Dicke model of 5 + 10 qubits

Qubits with Pauli matrices X, Y, Z form groups of N = 5 and 10, and Σₛ sums over group s. They couple to an untruncated mode through q = a + a† and yₛ = ΣₛXᵢ/√Nₛ. In units of a's quantum,
H = a†a + 0.125Σ₁Zᵢ + 0.25Σ₂Zᵢ + 0.25qy₁ + 0.5qy₂.
Enclose the ground energy E over all spin sectors, and ⟨q²⟩.

Bounds are rounded outwards (lower ones down, upper ones up), and product states' energies are rounded up. Gaps come from the printed numbers.

With |A|² = A†A, a†a = |a − a†|²/4 + q²/4 − 1/2, so the commuting coordinates x = (q, y₁, y₂) have the potential xᵀKx/4, with K = [1, 0.5, 1; 0.5, 0, 0; 1, 0, 0]. The qubits' splittings are Δ = 0.25, 0.5. If each group were an oscillator (Holstein–Primakoff), the squared frequencies would be the eigenvalues of diag(1, 0.25, 0.5)(K + diag(0, 0.25, 0.5)), so z³ − 1.3125z² − 0.234375z + 0.03125 = 0 and z ≈ −0.237, 0.0906, 1.46. A negative root means that ⟨X⟩ = 0 is unstable at large N, so there is no estimate. A product state with ⟨X⟩ = 0.963, 0.931, and each mode in its best Gaussian state, gives E ≤ −5.1225. Ritz's method on 2046 permutation-symmetric states about ⟨X⟩ = 0 gives E ≤ −5.1408, a gain of C ≈ 0.0183.

From below, subtract |A|²/4 for one operator A on each mode and each qubit, as if the ground state were a Gaussian in x.
For a: A = (a − a†) + 0.98q + 0.57y₁ + 0.92y₂. Its commutator leaves (0.98 − 1)/2 = −0.01.
For a qubit of group 1: A = −icY + 0.97(X − y₁/√5) + (0.05q + 0.51y₁ − 0.29y₂)/√5. Its own X has the weight 0.97 + (0.51 − 0.97)/5 = 0.878, so c = 0.25/0.878 ≈ 0.28474 makes the commutator supply 0.125Z. In the sum over the group, Σ(X − y/√N)² = N − y² and its cross terms cancel, so the group costs 5(c² + 0.97²)/4 ≤ 1.2775.
For a qubit of group 2: A = −icY + 1.17(X − y₂/√10) + (0.16q − 0.57y₁ + 0.65y₂)/√10. Its own X has the weight 1.17 + (0.65 − 1.17)/10 = 1.118, so c = 0.5/1.118 ≈ 0.44723, and the cost is 10(c² + 1.17²)/4 ≤ 3.9223.
Let W's rows be the linear forms in x that end each A. What is left of K is
K + diag(0, 0.97², 1.17²) − WᵀW = [0.0115, 0.0071, 0.0089; 0.0071, 0.031, −0.006; 0.0089, −0.006, 0.0159].
That is positive semidefinite, with the nonzero pivots 0.012, 0.027, 0.0040, so E ≥ −0.01 − 1.2775 − 3.9223 = −5.2098.

With more digits, and with parts of W left out:
restriction | lower bound | gap/C | time
no x in the mode's A (adiabatic) | −5.623 | 26 | 10 ms
W diagonal | −5.759 | 34 | 10 ms
no q in the qubits' A | −5.200 | 3.2 | 10 ms
no y in the mode's A | −5.608 | 26 | 10 ms
no restriction | −5.1916 | 2.8 | 10 ms

Re-optimized squares give H + 0.05q² ≥ −4.5009 and H − 0.05q² ≥ −6.2683. Subtracting E ≤ −5.1408 and dividing shows 12.798 ≤ ⟨q²⟩ ≤ 22.55 in the ground state, where a's vacuum has 1.

With one thing changed, and C taken afresh in each row:
change | product state's ⟨X⟩ | its energy | oscillator estimate | E | gap/C
mode–qubit couplings × 0.25 | 0, 0 | −3.1250000 | −3.1393643 | [−3.1393111, −3.1393023] | 6.2e-4
× 0.5 | 0, 0 | −3.12500 | −3.20042 | [−3.19747, −3.19673] | 0.010
× 0.75 | 0.864, 0.771 | −3.536 | unstable | [−3.647, −3.586] | 1.2
× 1.5 | 0.993, 0.986 | −10.5469 | unstable | [−10.5800, −10.5515] | 6.2
× 2 | 0.998, 0.996 | −18.4567 | unstable | [−18.4759, −18.4584] | 10
each N × 4 | 0.963, 0.931 | −20.490 | unstable | [−20.556, −20.507] | 2.9
each N × 20 | 0.963, 0.931 | −102.451 | unstable | [−102.516, −102.469] | 2.6